Deep tunnelling of CD₃ in fluoro(ethyl)silane

The CD₃ group of fluoro(ethyl)silane (SMILES CC[SiH2]F), with the dihedral F–Si–C–C near 60°, turns about its C–C bond. In cm⁻¹, on 2π-periodic functions,

H = −2.84 d²/dφ² + V, V = 931(1 − cos 3φ)/2 + 17(1 − cos 6φ)/2.

V was fitted to MP2/def2-TZVP energies along a relaxed scan, and F = 2.84 comes from the reduced moment of inertia; the rounded numbers define H.

The ground state, of energy E₀, has period 2π/3. The lowest level whose state gains a phase exp(2πi/3) over that angle lies higher by δ. Bound δ without subtracting two energies. All claims are about this model, not about experiment.

Bounds on E₀, δ and the integrals M and R are rounded outwards (lower ones down, upper ones up), but the tabulated q± and ψ± to the nearest. Ratios, percentages and bounds on δ come from the printed numbers.

Put θ = 3φ, let ψ be the ground state, and write M = ∫ψ² dθ and R = ∫ψ⁻² dθ over one period. Write the other state as fψ, with f(θ + 2π) = exp(2πi/3)f(θ). Then δ = min 25.56∫ψ²|f′|²/∫ψ²|f|². Over any period f changes by √3|f|, so by Cauchy–Schwarz 3|f|² ≤ R∫ψ²|f′|², and δ ≥ 76.68/(MR). Since 4·17 < 931, V rises all the way from θ = 0 to π, and ψ falls. Now try f = 1 + (exp(2πi/3) − 1)t, with t(θ) = R⁻¹∫₀^θ ψ⁻². It has |f|² = 1 − 3t(1 − t), and ψ²t ≤ θ/R up to π, so ∫ψ²|f|² ≥ M − 3π²/R and δ ≤ 76.68/(MR − 3π²).

A rough E₀ is enough. With c = cos θ, exp(3c) has local energy 252.46 − 388.82c + 213.04c² ≥ 75, which is Barta's lower bound. The state cos^12(θ/2) has ⟨c⟩ = 12/13 and energy 25.56·12²/92 + 931/26 + 17·25/(13·14) ≈ 40.01 + 35.81 + 2.34. So 75 ≤ E₀ ≤ 78.2.

Start at the barrier top with ψ = 1, ψ′ = 0, and follow ψ″ = qψ, q = (V − E₀)/25.56, into the well. By Sturm's comparison a larger q makes ψ larger. On 6 steps of 30°, use q₊ = (max V − 75)/25.56 or q₋ = (min V − 78.2)/25.56, with values of ψ± at each step's end:

θ | V | q₋ | q₊ | ψ₋ | ψ₊
180° to 150° | 931.0 to 872.9 | 31.09 | 33.49 | 9.29 | 10.4
150° to 120° | 872.9 to 711.0 | 24.76 | 31.22 | 133 | 196
120° to 90° | 711.0 to 482.5 | 15.82 | 24.88 | 1200 | 2840
90° to 60° | 482.5 to 245.5 | 6.545 | 15.94 | 5770 | 25800
60° to 30° | 245.5 to 66.6 | −0.4532 | 6.671 | 13200 | 125000
30° to 0° | 66.6 to 0.0 | −3.059 | −0.3280 | held | 291000

The first entries are cosh(5.576π/6) and cosh(5.787π/6). ψ₋ is held constant from the step on which it would turn down, since the true ψ keeps rising. Integrating exactly, M ≤ 2∫ψ₊² ≤ 5.41×10¹⁰ and R ≤ 2∫ψ₋⁻² ≤ 0.359, which already proves δ ≥ 3.94×10⁻⁹ cm⁻¹. The table refines the steps, and its starred rows use 77.949 ≤ E₀ ≤ 77.951, from 13 plane waves and a Schur complement.

steps | M | R | δ | upper/lower | time
6 | [2.95×10⁸, 5.41×10¹⁰] | [0.345, 0.359] | [3.94×10⁻⁹, 7.54×10⁻⁷] | 190 | 1 ms
20 | [2.18×10⁹, 1.09×10¹⁰] | [0.3458, 0.3481] | [2.02×10⁻⁸, 1.02×10⁻⁷] | 5.0 | 2 ms
100 | [4.06×10⁹, 6.04×10⁹] | [0.34615, 0.34706] | [3.65×10⁻⁸, 5.46×10⁻⁸] | 1.50 | 8 ms
500 | [4.59×10⁹, 5.36×10⁹] | [0.34623, 0.34694] | [4.12×10⁻⁸, 4.83×10⁻⁸] | 1.17 | 40 ms
2500 | [4.70×10⁹, 5.23×10⁹] | [0.34625, 0.34692] | [4.22×10⁻⁸, 4.72×10⁻⁸] | 1.12 | 200 ms
2500* | [4.737×10⁹, 4.796×10⁹] | [0.346857, 0.346868] | [4.609×10⁻⁸, 4.667×10⁻⁸] | 1.013 | 200 ms
20000* | [4.7627×10⁹, 4.7703×10⁹] | [0.3468616, 0.3468634] | [4.6342×10⁻⁸, 4.6417×10⁻⁸] | 1.0016 | 1.5 s

At 2500 steps the rough E₀ accounts for 89% of ln(upper/lower). In the end E₀ is known to 0.002 cm⁻¹ and δ to 7.5×10⁻¹¹, or 0.16% of itself; subtraction would need both levels to 13 digits (uncertified, it gives 4.6379×10⁻⁸). Half a tunnelling period of the CD₃ group in fluoro(ethyl)silane is about 0.00036 s. Mathieu's deep-well formula 153.36·√(2/π)·s^(3/4)·exp(−4√s), with s = 931/25.56 ≈ 36.4241 and the term 17(1 − cos 6φ)/2 ignored, gives 5.95×10⁻⁸, or 1.28 times the lower bound.

Gaps and ratios use the printed bounds unless stated. Intermediate decimals and uncertified values are each rounded from full precision. The final bounds are the row with 20000 steps, and the worked staircase is the first row.